Density-matrix conditions for a Möbius ladder with 6 rungs in the extended Hubbard model

The 12 sites have one orbital each, and the 18 bonds are 1–2–…–12, 1–7, 1–12, 2–8, 3–9, 4–10, 5–11 and 6–12. The Hamiltonian is H = −t Σ hᵢⱼ + U Σ nᵢ↑nᵢ↓ + V Σ (nᵢ − 1)(nⱼ − 1), where hᵢⱼ = Σσ (c†ᵢσ cⱼσ + h.c.) hops along a bond. Here t = −1, U = 8 and V = 2 on the bonds, so energies are in units of |t|.

We bound E₀, the lowest energy of this finite lattice model with 11 electrons and any spin, by minimizing ⟨H⟩ under conditions that every two-electron density matrix obeys. The dual solutions are verified in interval arithmetic.

Bounds are rounded outwards (lower ones down, upper ones up, after a tiny safety margin that can shift even round values). Gaps, gains and their percentages come from the printed numbers.

The one-electron levels are −2.732 (twice), −1 (three times), 0 (twice), 0.732 (twice), 2 (twice) and 3, so 11 free electrons leave an open shell, with one in the two orbitals at 0. The best determinant found gives E₀ ≤ −6.315 and a Lanczos vector of spin 1/2 over 731,808 determinants gives E₀ ≤ −7.960, a correlation energy of 1.645.

Averaged over spin rotations and the 24 permutations of the sites that preserve H, the one- and two-electron density matrices have 287 distinct entries, which fix ⟨H⟩ and are tied by ⟨Σnᵢ⟩ = 11 and ⟨c†c(Σnᵢ − 11)⟩ = 0. Condition D asks for ⟨A†A⟩ ≥ 0 for every combination A of products cc, which gives blocks of 78 singlet and 66 triplet pairs. Alone, it lets all 55 electron pairs take the ground state of two electrons with the one-body terms divided by 10, after the products of charges are expanded. That energy is at least −1.6703 for a singlet and −1.7125 for a triplet, so E₀ ≥ 36 + 55×(−1.7125) = −58.1875. This puts 5.15 electrons in one orbital.

Q does the same for c†c†, and G for c†c less a constant, with 144 charge and 144 spin operators. T1 and T2 ask for ⟨A†A + AA†⟩ ≥ 0 with A made of ccc or of c†cc, in which three-electron terms cancel. Here their terms lie on at most two sites or on one of the 36 connected triples. Symmetry splits the blocks further.

conditions | largest block | seconds | E₀ ≥ | gap/correlation energy
DQ | 24 | 0.4 | −33.001 | 1522%
DG | 36 | 1.0 | −10.610 | 161%
DQG | 36 | 1.3 | −10.596 | 160%
DQG + T1 | 51 | 2.0 | −10.306 | 143%
DQG + T2 terms within a bond | 36 | 1.5 | −10.592 | 160%
DQG + T2 terms on any two sites | 102 | 2.9 | −10.291 | 142%
DQG + T1 + T2 | 156 | 6.7 | −9.915 | 119%
DQG at Sᶻ = ½, without the spin average | 72 | 10 | −10.499 | 154%

The optima found violate the missing conditions by these lowest eigenvalues, for A with a unit vector of coefficients over distinct products of spin orbitals.

optimum | Q (singlet, triplet) | G (charge, spin) | T1 (spin ½, 3/2) | T2 (spin ½, 3/2)
D | −4.2, −1.7 | −23, −6.0 | −3.2, −1.3 | −8.0, −2.0
DQ | imposed | −1.6, −1.1 | −0.48, −0.33 | −1.5, −1.0
DG | −0.053, −0.0023 | imposed | −0.040, −0.032 | −0.086, −0.037
DQG | imposed | imposed | −0.038, −0.030 | −0.081, −0.036
DQG + T1 | imposed | imposed | imposed | −0.045, −0.037

A most violated T2 operator at the DQG optimum has 1%, 77% and 22% of its weight on one, two and three sites. Of the 0.681 that T1 and T2 gain together, T1 alone brings 43% and T2 within bonds 1%. Taking one block out of DQG lowers its unrounded bound by 22.404 for G's charge block, 0.470 for G's spin block, 0.381 for D's singlets, 0.025 for D's triplets and 0.014 for Q's singlets, and by under 0.001 for Q's triplets. Some of the uncertified optimal moments compare with the symmetry-averaged trial state's as follows.

moment | DQ | DQG | all five | trial state
⟨n₁↑n₁↓⟩ | 0.000 | 0.043 | 0.057 | 0.062
⟨h₁₂⟩ | −0.167 | −0.723 | −0.732 | −0.694
⟨h₁₇⟩ | −0.167 | −0.605 | −0.596 | −0.620
⟨S₁·S₂⟩ | 0.000 | −0.246 | −0.253 | −0.212
⟨S₁·S₇⟩ | 0.000 | −0.182 | −0.210 | −0.190
natural occupation 5 | 1.000 | 1.495 | 1.428 | 1.499
natural occupation 6 | 1.000 | 0.748 | 0.740 | 0.717
natural occupation 7 | 1.000 | 0.748 | 0.740 | 0.717

As the electron number N varies, the first three rungs give these lower bounds.

N | best determinant | trial spin | E₀ ≤ | DQ | DG | DQG | last gap/correlation energy
7 | −5.842 | 3/2 | −7.567 | −15.056 | −9.277 | −9.277 | 99%
8 | −7.027 | 0 | −9.162 | −20.365 | −11.366 | −11.362 | 103%
9 | −7.482 | 1/2 | −9.652 | −25.136 | −12.304 | −12.295 | 122%
10 | −7.194 | 0 | −9.474 | −29.395 | −12.089 | −12.084 | 114%
11 | −6.315 | 1/2 | −7.960 | −33.001 | −10.610 | −10.596 | 160%
12 | −4.870 | 0 | −6.193 | −36.001 | −7.629 | −7.579 | 105%
13 | 1.650 | 1/2 | −0.128 | −24.883 | −3.074 | −2.621 | 140%